Quenched free energy of a disordered monomer–dimer gas on a ladder

Dimers cover bonds of an infinite two-leg ladder without sharing sites. A step adds a rung, with weight u for a dimer on it, and x for each dimer from it to the next rung. Steps are independently of type A with x = 6, B with x = 2 or C with x = 3, equally likely, and u = 1 throughout. Bound γ = lim ⟨ln Z⟩/N = −βf per step.

Bounds are rounded outwards (lower ones down, upper ones up), as are the least and greatest ratios below. Gaps come from the printed numbers.

The state is the number of dimers that reach forward, 0, 1 or 2. From the old state (row) to the new (column), the transfer matrices are A = [2 12 36; 1 6 0; 1 0 0], B = [2 4 4; 1 2 0; 1 0 0] and C = [2 6 9; 1 3 0; 1 0 0].

By Jensen, averaging Z itself bounds γ from above: (1/3)A + (1/3)B + (1/3)C = [6 22 49; 3 11 0; 3 0 0]/3 has the characteristic polynomial 9λ³ − 51λ² − 147λ + 539 and top eigenvalue 6.7727, so γ ≤ 1.9129. Multiplying each type's matrix by some c > 0 only adds ⟨ln c⟩ to γ, but can improve this annealed bound (Morita). Annealing shifts the types' frequencies to 0.477, 0.237 and 0.286, and c = (3, 6, 5) counters that. It gives [28 90 177; 14 45 0; 14 0 0]/3, with eigenvalue 28.9158, and subtracting (1/3) ln 3 + (1/3) ln 6 + (1/3) ln 5 leaves γ ≤ 1.8645. Such weights on runs of 2 and 3 steps give 1.86296 and 1.86272. From below, ln Z is convex in the entries' logarithms, so each entry may be replaced by its geometric mean: [2 6.6039 10.903; 1 3.3019 0; 1 0 0] has eigenvalue 6.1223, and γ ≥ 1.8119.

End the product of matrices with the column e = (4, 1, 1), which doesn't change γ. A step M after the k steps W multiplies Z by a weighted mean of the ratios of WMe's components to We's, whatever came earlier. So the mean logarithms of the least and greatest ratio bound γ.
k = 0: Ae = (56, 10, 4): 4 to 14; Be = (16, 6, 4): 4 to 6; Ce = (23, 7, 4): 4 to 7. So ln 4 ≤ γ ≤ (1/3) ln 14 + (1/3) ln 6 + (1/3) ln 7, or 1.386 ≤ γ ≤ 2.126.
k = 1: AAe = (376, 116, 56): 47/7 to 14; ABe = (248, 52, 16): 4 to 26/5; ACe = (274, 65, 23): 137/28 to 13/2; BAe = (168, 76, 56): 21/2 to 14; BBe = (72, 28, 16): 4 to 14/3; BCe = (90, 37, 23): 45/8 to 37/6; CAe = (208, 86, 56): 208/23 to 14; CBe = (104, 34, 16): 4 to 34/7; CCe = (124, 44, 23): 124/23 to 44/7. So 1.735 ≤ γ ≤ 2.024.
k = 2: AAAe = (4160, 1072, 376): 47/7 to 520/47; AABe = (1696, 560, 248): 31/7 to 140/29; AACe = (2156, 664, 274): 137/28 to 539/94; ABAe = (3264, 624, 168): 21/2 to 408/31; ABBe = (1056, 240, 72): 132/31 to 60/13; ABCe = (1452, 312, 90): 45/8 to 6; ACAe = (3464, 724, 208): 208/23 to 12.643; ACBe = (1192, 308, 104): 596/137 to 308/65; ACCe = (1604, 388, 124): 124/23 to 388/65; BAAe = (1440, 608, 376): 47/7 to 60/7; BABe = (768, 352, 248): 31/7 to 88/19; BACe = (900, 404, 274): 137/28 to 75/14; BBAe = (864, 320, 168): 21/2 to 12; BBBe = (320, 128, 72): 40/9 to 32/7; BBCe = (420, 164, 90): 45/8 to 41/7; BCAe = (984, 380, 208): 208/23 to 164/15; BCBe = (408, 172, 104): 104/23 to 172/37; BCCe = (516, 212, 124): 124/23 to 86/15; CAAe = (1952, 724, 376): 47/7 to 122/13; CABe = (952, 404, 248): 31/7 to 202/43; CACe = (1145, 469, 274): 137/28 to 5.505; CBAe = (1296, 396, 168): 21/2 to 162/13; CBBe = (456, 156, 72): 57/13 to 78/17; CBCe = (609, 201, 90): 45/8 to 201/34; CCAe = (1436, 466, 208): 208/23 to 359/31; CCBe = (556, 206, 104): 139/31 to 103/22; CCCe = (719, 256, 124): 124/23 to 64/11. The unrounded ratios give 1.767 ≤ γ ≤ 1.903.

Gaps are relative to the plain annealed bound's excess over the last row's midpoint, 0.0503.
k | sequences | γ ≥ | γ ≤ | gap | time
2 | 27 | 1.767 | 1.903 | 270% | <0.01 s
3 | 81 | 1.840 | 1.895 | 109% | <0.01 s
4 | 243 | 1.844 | 1.871 | 54% | <0.01 s
5 | 729 | 1.858 | 1.870 | 24% | 0.01 s
6 | 2,187 | 1.8592 | 1.8643 | 10% | 0.01 s
7 | 6,561 | 1.8618 | 1.8641 | 4.6% | 0.04 s
8 | 19,683 | 1.8619 | 1.8630 | 2.2% | 0.08 s
10 | 177,147 | 1.86250 | 1.86272 | 0.44% | 0.9 s

The periodic chain ABC = [144 408 468; 36 96 72; 12 24 18] grows at 1.8682 per step, above γ. Long pure stretches, with eigenvalues 9.3834, 4.4940 and 5.7486, give 1.8302, below γ.